One electron on the bare nuclei of C₃H₉OP (SMILES COC(C)P)

The 14 nuclei of C₃H₉OP are fixed by this idealized Z-matrix, in bohr and degrees:
C1
O2 C1 2.7
C3 O2 2.7 C1 113
C4 C3 2.9 O2 106 C1 150
P5 C3 3.55 O2 116 C1 −90
H6 C1 2.05 O2 111 C3 60
H7 C1 2.05 O2 110 C3 −60
H8 C1 2.05 O2 108 C3 180
H9 C3 2.05 O2 110 C1 35
H10 C4 2.05 C3 111 O2 60
H11 C4 2.05 C3 110 O2 −55
H12 C4 2.05 C3 112 O2 −175
H13 P5 2.65 C3 97 O2 50
H14 P5 2.65 C3 96 O2 −45
One nonrelativistic electron in ℝ³ has H = −½Δ − Σ Zᵢ/rᵢ in atomic units. We enclose the deepest levels of this ion, C₃H₉OP⁴⁹⁺.

Bounds are rounded outwards (lower ones down, upper ones up). Percentages come from the printed numbers.

Near a nucleus Z, the other 13 attract by Φ + U₁ + U₂ + …, where the multipole Uₗ has the angular mean square (Mₗrˡ)²/(2l+1), so M₁ is the field. Its 1s level should be near e = −Z²/2 − Φ. Distances are shown rounded, but all sums use them unrounded.
O2: Φ = 2×6/2.7 + 6/4.47 + 15/5.32 + 1/3.93 + 2×1/3.91 + 1/3.86 + 1/4.96 + 1/4.86 + 1/6.30 + 1/5.49 + 1/5.38 ≈ 10.565, so e ≈ −42.565. The fields, 0.82 from C1, 0.82 from C3, 0.53 from P5, 0.30 from C4 and 9 more, combine to M₁ = 1.46; M₂ = 0.461 and M₃ = 0.199.
P5: Φ = 6/6.68 + 8/5.32 + 6/3.55 + 6/5.24 + 1/6.09 + 1/7.61 + 1/8.34 + 1/4.66 + 1/5.66 + 1/7.09 + 1/5.60 + 2×1/2.65 ≈ 7.120, so e ≈ −119.620. The fields, 0.48 from C3, 0.28 from O2, 0.22 from C4, 0.14 from H13 and 9 more, combine to M₁ = 1.18; M₂ = 0.168 and M₃ = 0.058.

Cutting space into disjoint balls and their exterior, with Neumann conditions, lowers every level. For a nucleus alone in a ball of radius d, the slopes of hydrogen's regular s and p solutions at Zd give floors, in units of Z²: P (d = 1) has its first two levels above −0.501×225 and −0.126×225; O (d = 0.7) has its first two levels above −0.503×64 and −0.181×64; C (d = 0.7) has no level under −0.522×36; H (d = 0.6) has no level under −2.557. In P5's ball the others attract by at most Σ Z/(distance − 1) ≈ 6/5.68 + 8/4.32 + 6/2.55 + 6/4.24 + 1/5.09 + 1/6.61 + 1/7.34 + 1/3.66 + 1/4.66 + 1/6.09 + 1/4.60 + 2×1/1.65, which rounds up to 9.3. The exterior's potential is harmonic, so it is lowest on some ball's surface. For each ball, here are that attraction, the floors under its first two levels, and the floor under the potential on its surface.
ball | others | first | second | surface
C1 | 12.4 | −31.2 | – | −21.0
O2 | 13.2 | −45.4 | −24.8 | −24.7
C3 | 16.4 | −35.2 | – | −25.0
C4 | 12.5 | −31.3 | – | −21.1
P5 | 9.3 | −122.1 | −37.7 | −24.3
H9 (the worst H) | 15.3 | −17.9 | – | −17.0
So at most 2 levels lie under ρ = −37.7, set by P5's second level, and the ground energy is at least −122.1, against −1250 for the united atom. The balls tried give no ρ a full hartree above the 1s levels of C, so those aren't enclosed.

With that count, Temple's lower bound lies about σ²/(−37.7 − e) under the energy of a trial function with variance σ². A plain 1s has σ² ≈ M₁²/Z² + 9M₂²/2Z⁴ + 45M₃²/Z⁶. The factor 1 + Σ Uₗ(1/(lZ²) + r/((l+1)Z)), over l ≤ L, cancels those multipoles and gains about 9M₁²/4Z⁴ + 15M₂²/2Z⁶ + 525M₃²/8Z⁸.
O2: σ² ≈ 1.46²/64 + 0.461²/910 + 0.199²/5825 ≈ 0.034, and with every remainder bounded it is at most 0.034, costing 0.034/4.87 = 0.0070. Polarizing gains 0.0012 + 6.1×10⁻⁶ + 1.5×10⁻⁷, and leaves σ² ≤ 0.00027, 1.9×10⁻⁵, 1.1×10⁻⁵ for L = 1, 2, 3.
P5: σ² ≈ 1.18²/225 + 0.168²/11250 + 0.058²/253125 ≈ 0.0062, and with every remainder bounded it is at most 0.0062, costing 0.0062/81.9 = 7.6×10⁻⁵. Polarizing gains 6.2×10⁻⁵ + 1.9×10⁻⁸ + 8.6×10⁻¹¹, and leaves σ² ≤ 2.9×10⁻⁶, 4.2×10⁻⁸, 2.8×10⁻⁸ for L = 1, 2, 3.

Lehmann's method treats the 2 functions together: if (H−λ)(H−ρ) is negative on the span of m of them, m levels lie between λ and ρ. Terms between sites are bounded by Cauchy–Schwarz. This and Ritz's upper bounds take 0.3 s of interval arithmetic. The table has each level's enclosure without polarization, its widths before rounding as L grows, and the best enclosure.
level | near | L=0 | widths at L=1, 2, 3 | best | width/Φ
1 | P5 | [−119.619950, −119.619874] | 4×10⁻⁸, 5×10⁻¹⁰, 3×10⁻¹⁰ | [−119.619935732, −119.619935731] | 1×10⁻⁸%
2 | O2 | [−42.5717, −42.5647] | 5×10⁻⁵, 4×10⁻⁶, 2×10⁻⁶ | [−42.565894, −42.565891] | 3×10⁻⁵%

To more digits O2's e is in [−42.5647185, −42.5647184], so level 2 lies between 0.00117 and 0.00118 below it. The balls' −122.1 was 2.1% too low.